Necessary and sufficient conditions for the finite-range well r²(1 − r⁶)² to bind

In the continuum in three dimensions, H = −∇² − g v(r) (ħ = 1, mass ½), with v(r) = r²(1 − r⁶)² for r < 1 and v = 0 beyond. For angular momenta ℓ = 0, 1, 2, 5, 6, 7 and 12, bound the coupling at which the first bound state appears.

Bounds and their coefficients are rounded outwards (lower bounds down, sufficient couplings up). The table of lower bounds and the errors come from the printed numbers.

With t = ln r and λ = ℓ + ½, a sector binds exactly when some w(t), which stands for √r times the radial function, has ∫(w′² + λ²w²) dt < g∫q w² dt, where q = r²v. Hölder's inequality and the sharp Sobolev inequality on the line then require g^p I(p) ≥ C(2λ)^(2p−1), with I(p) = ∫q^p dt and C = p^p Γ(p)²/((p − 1)^(p−1) Γ(2p)) (Glaser–Martin–Grosse–Thirring). p = 1 is Bargmann's condition.

I(1) = ∫₀¹ [r³ − 2r⁹ + r¹⁵] dr = 1/4 − 1/5 + 1/16 = 9/80 = 0.1125, so g ≥ 160λ/9
I(5/4) ≈ 0.0675151, so g ≥ 22.276λ^(6/5)
I(3/2) ≈ 0.0416667, so g ≥ 21.248λ^(4/3)
I(2) = ∫₀¹ [r⁷ − 4r¹³ + 6r¹⁹ − 4r²⁵ + r³¹] dr = 1/8 − 2/7 + 3/10 − 2/13 + 1/32 = 243/14560 ≈ 0.0166896, so g ≥ 17.876λ^(3/2)
I(3) = ∫₀¹ [r¹¹ − 6r¹⁷ + 15r²³ − 20r²⁹ + 15r³⁵ − 6r⁴¹ + r⁴⁷] dr = 1/12 − 1/3 + 5/8 − 2/3 + 5/12 − 1/7 + 1/48 = 1/336 ≈ 0.00297619, so g ≥ 13.424λ^(5/3)
I(4) = ∫₀¹ [r¹⁵ − 8r²¹ + 28r²⁷ − 56r³³ + 70r³⁹ − 56r⁴⁵ + 28r⁵¹ − 8r⁵⁷ + r⁶³] dr = 1/16 − 4/11 + 1 − 28/17 + 7/4 − 28/23 + 7/13 − 4/29 + 1/64 = 59049/103774528 ≈ 0.000569012, so g ≥ 11.109λ^(7/4)
I(6) = ∫₀¹ [r²³ − 12r²⁹ + 66r³⁵ − 220r⁴¹ + 495r⁴⁷ − 792r⁵³ + 924r⁵⁹ − 792r⁶⁵ + 495r⁷¹ − 220r⁷⁷ + 66r⁸³ − 12r⁸⁹ + r⁹⁵] dr = 1/24 − 2/5 + 11/6 − 110/21 + 165/16 − 44/3 + 77/5 − 12 + 55/8 − 110/39 + 11/14 − 2/15 + 1/96 = 1/43680 ≈ 0.0000228938, so g ≥ 8.8541λ^(11/6)
p → ∞ is Hardy's bound. q peaks at r ≈ 0.794, where dq/dr = 4r³ − 20r⁹ + 16r¹⁵ vanishes, and q ≤ 0.22323 gives g ≥ 4.4796λ².

The resulting lower bounds on g are:
ℓ | p = 1 | 5/4 | 3/2 | 2 | 3 | 4 | 6 | ∞
0 | 8.88 | 9.69 | 8.43 | 6.32 | 4.22 | 3.30 | 2.48 | 1.11
1 | 26.6 | 36.2 | 36.4 | 32.8 | 26.3 | 22.5 | 18.6 | 10.0
2 | 44.4 | 66.8 | 72.0 | 70.6 | 61.8 | 55.2 | 47.5 | 27.9
5 | 97.7 | 172 | 206 | 230.5 | 230.0 | 219 | 201 | 135
6 | 115 | 210 | 257 | 296 | 303.9 | 293 | 273 | 189
7 | 133 | 249 | 311 | 367 | 385.7 | 377 | 355 | 251
12 | 222 | 461 | 616 | 790 | 903 | 923.1 | 908 | 699

Martin's s-wave condition is g² ∫v dr ∫r²v dr ≥ 1. Here ∫v dr = 1/3 − 2/9 + 1/15 = 8/45 ≈ 0.177778 and ∫r²v dr = 1/5 − 2/11 + 1/17 = 72/935 ≈ 0.0770053, so g ≥ 8.5.

Any trial w gives a sufficient coupling, the left side's integral over the right's. Calogero's has a kink at r = R, and the Sobolev optimizers are smooth.
ℓ = 0: √min(r/R, R/r) with R = 0.72 gives 1/0.093640, or 10.68. √sech(ln(r/0.67)) gives (3π/8)/0.108847, or 10.83.
ℓ = 1: min(r/R, R/r)^(3/2) with R = 0.74 gives 3/0.069886, or 43.0. √sech(3 ln(r/0.71)) gives (9π/8)/0.0931785, or 37.94.
ℓ = 2: min(r/R, R/r)^(5/2) with R = 0.75 gives 5/0.055492, or 90.2. √sech(5 ln(r/0.73)) gives (15π/8)/0.0785325, or 75.01.
ℓ = 5: min(r/R, R/r)^(11/2) with R = 0.77 gives 11/0.033709, or 327. sech(11 ln(r/0.75)/2) gives (44/3)/0.0608212, or 241.2.
ℓ = 6: min(r/R, R/r)^(13/2) with R = 0.77 gives 13/0.029690, or 438. sech²(13 ln(r/0.74)/4) gives (104/5)/0.0662241, or 314.1.
ℓ = 7: min(r/R, R/r)^(15/2) with R = 0.77 gives 15/0.026475, or 567. sech²(15 ln(r/0.75)/4) gives 24/0.0608331, or 394.6.
ℓ = 12: min(r/R, R/r)^(25/2) with R = 0.78 gives 25/0.017005, or 1471. sech³(25 ln(r/0.76)/6) gives (320/7)/0.0488586, or 935.7.

A validated node count gives the true thresholds, and relative errors are measured from the middle of its interval. The table has them for the better upper bound and for the best finite p above. Its last columns share out the latter's loss, unless that is negligible, between the two inequalities, in the true state (uncertified).
ℓ | between | upper bound's error | p | its error | Hölder's share | Sobolev's
0 | 10.145 and 10.146 | 5.3% | 5/4 | 4.5% | 81% | 19%
1 | 37.651 and 37.652 | 0.77% | 3/2 | 3.3% | 84% | 16%
2 | 74.387 and 74.388 | 0.84% | 3/2 | 3.2% | 80% | 20%
5 | 238.40 and 238.41 | 1.2% | 2 | 3.3% | 74% | 26%
6 | 310.85 and 310.86 | 1.0% | 3 | 2.2% | 73% | 27%
7 | 392.18 and 392.19 | 0.62% | 3 | 1.7% | 76% | 24%
12 | 932.16 and 932.17 | 0.38% | 4 | 0.97% | 74% | 26%